Spectral gap of a quantum graph with nine vertices and 16 wires

The wires are AI, BC, BH, DE, EF, GI of length 1; AB, AD, CH, EI, FH, GH of length 2; AC, CI, DG of length 3; FI of length 4. The Hamiltonian is −d²/dx², with ψ continuous and outgoing slopes that add up to zero at each vertex, so λ₁ = 0. Bound the gap λ₂. Does deleting a wire raise it or lower it?

Bounds are rounded outwards (lower ones down, upper ones up). Percentages and ratios come from the printed bounds.

No single cut disconnects the graph, so rearrangement compares it with a ring of the same length 31: λ₂ ≥ 4π²/961 ≥ 0.0410.

From above, take ψ linear on each wire, with A = 2, B = 10, C = 12, D = −9, E = −10, F = −9, G = −3, H = 6, I = −3.

wire | ℓ | ∫ψ′² | ∫ψ | ∫ψ²
AB | 2 | 32 | 12 | 248/3
AC | 3 | 100/3 | 21 | 172
AD | 2 | 121/2 | −7 | 134/3
AI | 1 | 25 | −1/2 | 7/3
BC | 1 | 4 | 11 | 364/3
BH | 1 | 16 | 8 | 196/3
CH | 2 | 18 | 18 | 168
CI | 3 | 75 | 27/2 | 117
DE | 1 | 1 | −19/2 | 271/3
DG | 3 | 12 | −18 | 117
EF | 1 | 1 | −19/2 | 271/3
EI | 2 | 49/2 | −13 | 278/3
FH | 2 | 225/2 | −3 | 42
FI | 4 | 9 | −24 | 156
GH | 2 | 81/2 | 3 | 18
GI | 1 | 0 | −3 | 9
all | 31 | 1393/3 | −1 | 4166/3

With its mean removed, λ₂ ≤ (1393/3)/(4166/3 − (−1)²/31) = 6169/18449 ≤ 0.3344.

On all such functions, ∫ψ′² − 0.33∫ψ² has the diagonal (1.453, 2.06, 1.177, 1.173, 2.06, 0.98, 1.173, 1.73, 1.873) and the off-diagonals −1.055 for ℓ = 1, −0.61 for ℓ = 2, −0.4983 for ℓ = 3 and −0.47 for ℓ = 4. Of its pivots 1.45, 1.80, 0.120, −0.378, 5.00, 0.757, 1.33, 1.82, 0.527, one is negative, so these functions' gap exceeds 0.33. The rest of a general ψ vanishes at the vertices, adds its energy without a cross term, and costs at least π²/16. By Cauchy–Schwarz, 1/λ₂ ≤ 1/0.33 + 16/π², so λ₂ ≥ 0.2149. Dividing the wires into equal elements, the same two arguments give:

length | nodes | lower | upper | width/upper | time
1 | 24 | 0.2821 | 0.2905 | 2.9% | 3 ms
1/2 | 55 | 0.2833 | 0.2854 | 0.74% | 4 ms
1/4 | 117 | 0.28362 | 0.28414 | 0.18% | 10 ms
1/8 | 241 | 0.28369 | 0.28382 | 0.046% | 50 ms

On a wire of length ℓ, a solution of energy k² is fixed by its end values, which allows an exact count. The number of levels below k² is Σ⌊kℓ/π⌋ plus the number of negative Gaussian pivots of the vertex matrix with diagonal Σ cot kℓ and off-diagonals −1/sin kℓ.

Here every kℓ is below π, so only the pivots count.

k | pivots, A to I | count
0.53264 | 2.78, 3.48, 0.204, −0.953, 8.02, 1.14, 2.51, 3.15, 0.0045 | 1
0.53265 | 2.78, 3.48, 0.204, −0.955, 8.01, 1.14, 2.51, 3.15, −0.0010 | 2

The count alone gives 0.283705 ≤ λ₂ ≤ 0.283717, and its lower bound is 6.9 times the first one.

Deleting a wire removes both a connection and some length. The same count is repeated for each wire.

deleted | trial ψ at its vertices | new λ₂ ≥ | new λ₂ ≤ | change of midpoint
CI | 12, −3 | 0.25635 | 0.25636 | −9.6%
FH | −9, 6 | 0.19797 | 0.19798 | −30%
AD | 2, −9 | 0.23131 | 0.23132 | −18%
AC | 2, 12 | 0.29707 | 0.29708 | +4.7%
GH | −3, 6 | 0.24081 | 0.24082 | −15%
AB | 2, 10 | 0.27187 | 0.27188 | −4.2%
EI | −10, −3 | 0.27573 | 0.27574 | −2.8%
CH | 12, 6 | 0.28593 | 0.28594 | +0.78%
DG | −9, −3 | 0.29021 | 0.29022 | +2.3%
FI | −9, −3 | 0.31437 | 0.31438 | +11%
AI | 2, −3 | 0.22302 | 0.22303 | −21%
BH | 10, 6 | 0.25870 | 0.25871 | −8.8%
BC | 10, 12 | 0.29012 | 0.29013 | +2.3%
DE | −9, −10 | 0.24194 | 0.24195 | −15%
EF | −10, −9 | 0.23425 | 0.23426 | −17%
GI | −3, −3 | 0.27141 | 0.27142 | −4.3%

Among these, the largest rise is 11%, for FI, and the largest fall is 30%, for FH.